Weighted clusters for the spin-1/2 XXZ model on the rhombus-decorated CdSO₄ net, J = (1, 1), Δ = 2

Spins 1/2 sit on the infinite CdSO₄ net with every bond replaced by two paths of two bonds. Its 3D cell has ten sites (A1, A2, B1 to B4, C1 to C4), and B1(−1,0,0) is B1 shifted by (−1,0,0) cells. Each cell's 16 bonds form two symmetry classes:
class 1, J₁ = 1: A1–B1, A1–B1(−1,0,0), A1–B4, A1–B4(1,0,0), A2–B2, A2–B2(0,−1,0), A2–B3, A2–B3(0,−1,0) (making one-dimensional strands)
class 2, J₂ = 1: A1–C1, A1–C2, A1–C3, A1–C4(0,0,1), A2–C1, A2–C2, A2–C3(0,0,−1), A2–C4 (making one-dimensional strands)
H = Σ J (SˣᵢSˣⱼ + SʸᵢSʸⱼ + Δ SᶻᵢSᶻⱼ) counts each bond once, with Δ = 2 and ħ = 1. Bound the ground-state energy per site, e.

Bounds are rounded outwards (lower ones down, upper ones up), and a tiny safety margin can shift even round values. Gaps and percentages come from the printed numbers.

Let t₁, t₂ be the means of ⟨SˣSˣ + SʸSʸ⟩ over each class and z₁, z₂ those of ⟨SᶻSᶻ⟩ over each class. Then e = 0.8 t₁ + 0.8 t₂ + 1.6 z₁ + 1.6 z₂. One bond splits by its total Sᶻ, with levels −1, 0, 0.5. Term by term, e ≥ −(8/5) × 1 = −1.6000.

Any state bounds e from above. These repeat a unit along the given cell vectors, perhaps with commuting or disjoint gates on top, so that interval arithmetic can evaluate them on the infinite lattice.
optimized unit | repeated by | e ≤
ten unentangled spins | (1,0,0) (0,1,0) (0,0,1) | −0.8 + 10⁻⁶
ten spins with 16 commuting gates exp(−iθSᶻSᶻ), one a bond, in local axes | (1,0,0) (0,1,0) (0,0,1) | −0.8481
one 10-site cluster | (1,0,0) (0,1,0) (0,0,1) | −0.8307
two 10-site clusters joined by four 4-site gates | (1,0,0) (0,1,0) (0,0,2) | −0.8458

For Anderson's cluster bound, spread one cell's total couplings, 8 for t₁, 8 for t₂, 16 for z₁ and 16 for z₂, over the matching terms in a cluster, to make an operator W. Averaged over its symmetry copies, ⟨W⟩ = 10e in the ground state, so e ≥ λ/10 for its lowest eigenvalue λ. The weights can be tuned, and other terms added with weights that cancel over equivalent places, since neither changes that average. These are six of 50 clusters tried with tuned weights, each the best trade-off of bound and simplicity in its size range, except V, picked as a weaker contrast:
I, A1 with four of its eight neighbours: A1, B1(−1,0,0), C1, C3, B1
II, a class-1 bond with five of its eight neighbours: A1, B1, B4, C1, C3, C2, C4(0,0,1)
III, A1 with its eight neighbours: A1, B1, B4, B1(−1,0,0), B4(1,0,0), C1, C2, C3, C4(0,0,1)
IV, a class-2 bond with its eight neighbours and two further sites: A1, C1, C2, A2, C3, C4(0,0,1), B1, B1(−1,0,0), B4, B4(1,0,0), A1(1,0,0), A1(−1,0,0)
V, a class-2 square with eight of its twelve neighbours: A1, C1, A2, C2, B1, B2, B3, B4, B1(−1,0,0), B2(0,−1,0), B3(0,−1,0), B4(1,0,0)
VI, A1 with its eight neighbours and four further sites: A1, B1, B4, B1(−1,0,0), B4(1,0,0), A1(1,0,0), A1(−1,0,0), C1, C2, C3, C4(0,0,1), A2, A2(0,0,1)

The table has certified lower bounds on e, with the number of free weights in brackets. The gap is from a row's best bound to the best trial state's energy, relative to that energy's magnitude, 0.8481.
cluster | sites | bonds by class | equal weights | tuned weights | added pair terms | added four-site terms | gap | seconds
I | 5 | 2+2 | −0.9212 | none free | none free | none free | 8.6% | <0.1
II | 7 | 2+4 | −0.8890 | none free | none free | none free | 4.8% | <0.1
III | 9 | 4+4 | −0.8550 | none free | none free | none free | 0.81% | 0.2
IV | 12 | 8+6 | −0.9092 | −0.8496 (6) | −0.8494 (14) | not run | 0.15% | 1
V | 12 | 8+4 | −0.8767 | none free | none free | none free | 3.4% | 0.6
VI | 13 | 8+8 | −0.9188 | −0.8492 (4) | none free | not run | 0.13% | 2
On VI, tuned weights close 98% of the gap from −0.9188 and added pair terms none. The 9 sites of III beat the 12 of V by 0.0217.

Number the sites of IV from 1 to 12. Each row's terms share its weight evenly.
for | terms | equal weight | mean in a ground state of that W | tuned weight
t₁ | 1–7, 1–8, 1–9, 1–10 | 4 | −0.057 | 7.1
t₁ | 7–11, 8–12, 9–12, 10–11 | 4 | −0.213 | 0.9
t₂ | 1–2, 1–3 | 8/3 | −0.077 | 3.2
t₂ | 1–5, 1–6 | 8/3 | −0.086 | 4
t₂ | 2–4, 3–4 | 8/3 | −0.214 | 0.8
z₁ | 1–7, 1–8, 1–9, 1–10 | 8 | −0.209 | 16
z₁ | 7–11, 8–12, 9–12, 10–11 | 8 | −0.224 | 0
z₂ | 1–2, 1–3 | 16/3 | −0.210 | 14.8
z₂ | 1–5, 1–6 | 16/3 | −0.233 | 1.2
z₂ | 2–4, 3–4 | 16/3 | −0.222 | 0
Equal weights let t₁ be −0.213 on 7–11 but −0.057 on the equivalent 1–7. Tuning gives these two terms the weights 0.23 and 1.8, and both means become −0.061 in a mixture of the tuned W's lowest states. For total Sᶻ = 0, 1, 2, 3, 4, W's lowest levels are −7.8399, −8.2432, −8.4960, −8.4840, −8.4681, and no other sector goes below the least of them. With these rounded weights, interval Cholesky factorization proves W ≥ −8.4961, so e ≥ −0.8497. The table's −0.8496 comes from a separate certificate, with the weights tuned to seven decimals.

The best lower bound is the table's entry for VI with tuned weights, whose certificate isn't printed. So −0.8492 ≤ e ≤ −0.8481. Quantum Monte Carlo on 1440 sites at temperature 1/40 gives an uncertified −0.8490 ± 0.0001.

Retuning cluster IV, without added terms, at other values of Δ gives these bounds, beside its uncertified means:
Δ | e ≥ | t₁ | t₂ | z₁ | z₂
0.5 | −0.4705 | −0.28 | −0.28 | −0.03 | −0.04
1 | −0.5001 | −0.27 | −0.27 | −0.04 | −0.04
1.5 | −0.6657 | −0.08 | −0.08 | −0.22 | −0.22
2.5 | −1.0398 | −0.05 | −0.05 | −0.24 | −0.24
3 | −1.2332 | −0.04 | −0.04 | −0.24 | −0.24
4 | −1.6250 | −0.03 | −0.03 | −0.25 | −0.25
Used as a trial state at another Δ, the original ground state has energy e + (0.8 z₁ + 0.8 z₂)(Δ − 2), which can't be below that row's bound. Since e ≤ −0.8481, Δ = 2.5 gives 0.8 z₁ + 0.8 z₂ ≥ (−1.0398 + 0.8481)/0.5 ≥ −0.384 and Δ = 1.5 gives 0.8 z₁ + 0.8 z₂ ≤ (−0.6657 + 0.8481)/(−0.5) ≤ −0.364.